Three bosons in a double well, in one dimension

Three bosons (ħ = m = 1) move in the continuum on the whole line, in the potential v(x) = −4.5 exp(−(x + 1.25)²) − 4 exp(−(x − 1.25)²). They have the Rydberg-dressed repulsion w(r) = 2/[1 + (r/2)⁶]. E is the lowest level, and E′ the second level.

Bounds, including those on v and orbital energies, are rounded outwards (lower ones down, upper ones up). Gaps come from the printed numbers.

Cutting the line at ±10 with Neumann conditions can only lower E, and v ≥ −0.001 outside. With one, two or three particles out there, their repulsion dropped and the rest bounded as below, the energy is at least −5.526 − 0.001 = −5.527, −3.258 − 2 × 0.001 = −3.260 or −3 × 0.001 = −0.003. So a lower bound for |x| < 10 holds on the whole line, up to −5.527.

Inside the cuts, orbitals 1 to 4 have energies of at least −3.258, −2.819, −1.322, −0.577. Dropping w gives E ≥ −3 × 3.258 = −9.774.

A preliminary trial state gives E ≤ −6.34. Bazley's inequality w ≥ P[P(w + c)⁻¹P]⁻¹P − c holds for any projection P and shift c > 0. If P keeps the orbital products with energy under the cutoff −6.34 + 3c, all others stay at or above −6.34, and a finite matrix gives the bound. Projected singly, the pairs in the orbitals (1,1,1), even or odd under exchange, would trade means for harmonic means:
pair | number | ⟨w⟩ | 1/⟨1/(w + 0.3)⟩ − 0.3
(1,1) even | 3 | 1.872 | 1.681
First order is about −9.774 + 3 × 1.872 ≈ −4.158. The cutoff −5.44 keeps 30 states and gives −6.398. The best trial state's main configurations in the first eight orbitals have these uncertified weights.
orbitals | energy | in that matrix's lowest state | in the best trial state
(1,1,2) | −2 × 3.258 − 2.819 = −9.335 | 0.7063 | 0.7006
(1,1,1) | −3 × 3.258 = −9.774 | 0.1099 | 0.1102
(1,1,3) | −2 × 3.258 − 1.322 = −7.838 | 0.0862 | 0.0861
(1,2,2) | −3.258 − 2 × 2.819 = −8.896 | 0.0458 | 0.0464
(1,1,4) | −2 × 3.258 − 0.577 = −7.093 | 0.0213 | 0.0234
(1,2,3) | −3.258 − 2.819 − 1.322 = −7.399 | 0.0187 | 0.0171
(1,2,4) | −3.258 − 2.819 − 0.577 = −6.654 | 0.0090 | 0.0108
all others | – | 0.0028 | 0.0054

Rayleigh–Ritz with walls at ±10 gives upper bounds, and gaps are relative to w's effect, 3.42.
c | cutoff | Neumann states | lower | upper | gap | time
0.3 | −5.44 | 30 | −6.398 | −6.343 | 1.6% | 80 ms
1 | −3.34 | 79 | −6.3576 | −6.3483 | 0.27% | 0.15 s
2 | −0.34 | 340 | −6.3521 | −6.3499 | 0.064% | 0.25 s
3 | 2.66 | 944 | −6.35110 | −6.35030 | 0.023% | 0.96 s
So −6.35110 ≤ E ≤ −6.35030. The trial state has ⟨Σw⟩ ≈ 2.75 and largest natural occupations 2.122, 0.872, 0.004, 0.002, with 1.95 and 1.05 particles nearest to x = −1.25 and 1.25.

The same method encloses the other state.
state | bound without w (inside the cuts) | main orbitals and weight | lower | upper | minus E
second level | −9.335 | (1,2,2), 71% | −5.90336 | −5.90250 | [0.44694, 0.44860]

Other repulsions give:
w | E | E′ − E (≥ 0 by definition)
0.2/[1 + (r/2)⁶] | [−9.23400, −9.23398] | [0.28831, 0.28836]
0.5/[1 + (r/2)⁶] | [−8.59992, −8.59982] | [0.38324, 0.38342]
1/[1 + (r/2)⁶] | [−7.79064, −7.79027] | [0.47637, 0.47794]
3/[1 + (r/2)⁶] | [−5.32, −5.16] | [0, 0.16]